Bounds on the charge dispersion of a superconducting island with Josephson energy −8 cos φ − 3 cos 2φ

A superconducting island has H = 4(n − g)² + V in units of its charging energy e²/2C, with V = −8 cos φ − 3 cos 2φ. The phase φ has period 2π, and n = −i d/dφ counts Cooper pairs, with no cut-off. The offset charge is g. V has a local minimum of −11.0 at φ = 0; a local minimum of 5.00 at φ = π; local maxima of 5.67 at φ ≈ ±2.30. Bound the charge dispersion, Δ, which is the ground energy at g = ½ minus that at g = 0.

Bounds, including derived ones, are rounded outwards (lower ones down, upper ones up). The relative width of Δ's interval comes from the printed numbers.

Gauging g away makes ψ periodic at g = 0 and antiperiodic at g = ½. Let E₀ be the lowest periodic level, and E₊ and E₋ the lowest even and odd antiperiodic ones, so that Δ = min(E₊, E₋) − E₀. In z = cos φ, V = −6z² − 8z + 3. Each of these states has the sign of a known function G, so μₜ = ∫zᵗ Gψ dφ are moments of a positive measure (Handy and Bessis). Write (H − E)Gh = GR, with primes for d/dz. Then ∫GRψ = 0 for h = zᵗ is their recursion, and their Hankel minors are nonnegative.
For E₀, with G = 1 and μ₀ = 1:
  R = (4z² − 4)h″ + 4zh′ + (−6z² − 8z + 3 − E)h
  −6μₜ₊₂ − 8μₜ₊₁ + [(4t² + 3) − E]μₜ − 4t(t − 1)μₜ₋₂ = 0
  μ₂ = (3 − E − 8μ₁)/6
  μ₃ = (−12 + 4E + 53μ₁ − 3Eμ₁)/18
  μ₄ = (123 − 98E + 3E² − 880μ₁ + 48Eμ₁)/108
  μ₂ − μ₁² = (3 − E − 8μ₁ − 6μ₁²)/6 ≥ 0
For E₊, with G = cos(φ/2) and μ₀ = 1:
  R = (4z² − 4)h″ + (8z − 4)h′ + (−6z² − 8z + 4 − E)h
  −6μₜ₊₂ − 8μₜ₊₁ + [4(t² + t + 1) − E]μₜ − 4tμₜ₋₁ − 4t(t − 1)μₜ₋₂ = 0
  μ₂ = (4 − E − 8μ₁)/6
  μ₃ = (−28 + 4E + 68μ₁ − 3Eμ₁)/18
  μ₄ = (416 − 128E + 3E² − 1360μ₁ + 48Eμ₁)/108
  μ₂ − μ₁² = (4 − E − 8μ₁ − 6μ₁²)/6 ≥ 0
For E₋, with G = sin(φ/2) and μ₀ = 1:
  R = (4z² − 4)h″ + (8z + 4)h′ + (−6z² − 8z + 4 − E)h
  −6μₜ₊₂ − 8μₜ₊₁ + [4(t² + t + 1) − E]μₜ + 4tμₜ₋₁ − 4t(t − 1)μₜ₋₂ = 0
  μ₂ = (4 − E − 8μ₁)/6
  μ₃ = (−4 + 4E + 68μ₁ − 3Eμ₁)/18
  μ₄ = (224 − 128E + 3E² − 1072μ₁ + 48Eμ₁)/108
  μ₂ − μ₁² = (4 − E − 8μ₁ − 6μ₁²)/6 ≥ 0

An h with R > 0 contradicts this, and so excludes E. For G = 1 and E = −5.442,
  h = z⁶ + 4z⁵ + 14z⁴ + 44z³ + 98.9z² + 145.1z + 93.76
  h′ = 6z⁵ + 20z⁴ + 56z³ + 132z² + 197.8z + 145.1
  h″ = 30z⁴ + 80z³ + 168z² + 264z + 197.8
  R = −6z⁸ − 32z⁷ + 36.442z⁶ + 57.768z⁵ − 51.212z⁴ − 26.352z³ + 21.9538z² − 0.7458z + 0.32192
R is positive for −1 < z < 1, with minimum 0.072 at z ≈ 0.798. As h > 0 too, the local energy E + R/h exceeds E, and E₀ > −5.442 (Barta).
For G = 1 and E = −5.437,
  h = −z⁶ − 4z⁵ − 14z⁴ − 44z³ − 99z² − 145.4z − 93.46
  h′ = −6z⁵ − 20z⁴ − 56z³ − 132z² − 198z − 145.4
  h″ = −30z⁴ − 80z³ − 168z² − 264z − 198
  R = 6z⁸ + 32z⁷ − 36.437z⁶ − 57.748z⁵ + 51.882z⁴ + 29.172z³ − 23.303z² − 4.6598z + 3.47798
R is positive for −1 < z < 1, with minimum 0.088 at z ≈ 0.541. Here h < 0, so the local energy E + R/h is below E, and E₀ < −5.437.
For G = cos(φ/2) and E = −5.431,
  h = z⁶ + 6z⁵ + 23z⁴ + 76z³ + 198z² + 339.3z + 312
  h′ = 6z⁵ + 30z⁴ + 92z³ + 228z² + 396z + 339.3
  h″ = 30z⁴ + 120z³ + 276z² + 456z + 396
  R = −6z⁸ − 44z⁷ − 8.569z⁶ + 112.586z⁵ + 20.913z⁴ − 103.044z³ + 16.938z² + 10.3383z + 1.272
R is positive for −1 < z < 1, with minimum 0.40 at z ≈ 0.728. Also h > 0, so E₊ > −5.431.
For G = cos(φ/2) and E = −5.426,
  h = −z⁶ − 20z⁵ − 60z⁴ − 210z³ − 540z² − 931z − 851.7
  h′ = −6z⁵ − 100z⁴ − 240z³ − 630z² − 1080z − 931
  h″ = −30z⁴ − 400z³ − 720z² − 1260z − 1080
  R = 6z⁸ + 128z⁷ + 342.574z⁶ − 824.52z⁵ + 74.44z⁴ + 406.54z³ − 91.84z² − 50.006z + 15.8758
R is positive for −1 < z < 1, with minimum 0.68 at z ≈ 0.903. Here h < 0, so the local energy E + R/h is below E, and E₊ < −5.426.
Together these prove 0.006 < E₊ − E₀ < 0.016. The table has the best bounds found as more moments are used, each with an exactly checked h. Diagonalization guides the search for E.

moments up to | E₀ | E₊ | E₋ | Δ | seconds
z⁴ | [−6.7, −3.0] | [−6.1, −4.0] | [0.4, 4.7] | ≤ 2.7 | 0.06
z⁶ | [−5.51, −5.36] | [−5.452, −5.396] | [3.17, 3.37] | ≤ 0.114 | 0.07
z⁸ | [−5.4407, −5.4382] | [−5.42920, −5.42846] | [3.2892, 3.2922] | [0.00900, 0.01224] | 0.09
z¹⁰ | [−5.439475, −5.439453] | [−5.4288765, −5.4288711] | [3.290869, 3.290893] | [0.0105765, 0.0106039] | 0.1
z¹² | [−5.43946442, −5.43946430] | [−5.42887409, −5.42887406] | [3.29088181, 3.29088193] | [0.01059021, 0.01059036] | 0.1

The last interval for Δ has a width of 1.4×10⁻⁵ times its midpoint. At g = ½ the ground state is even about φ = 0 in this gauge, and the first excitation energy lies in [8.71975587, 8.71975602].

The same method gives Δ as the capacitance is scaled, with V and the unit of energy kept.

factor | Δ
0.5 | [0.18269, 0.18284]
1 | [0.01059021, 0.01059036]
2 | [0.0001770000, 0.0001770003]
3 | [0.00000762838, 0.00000762895]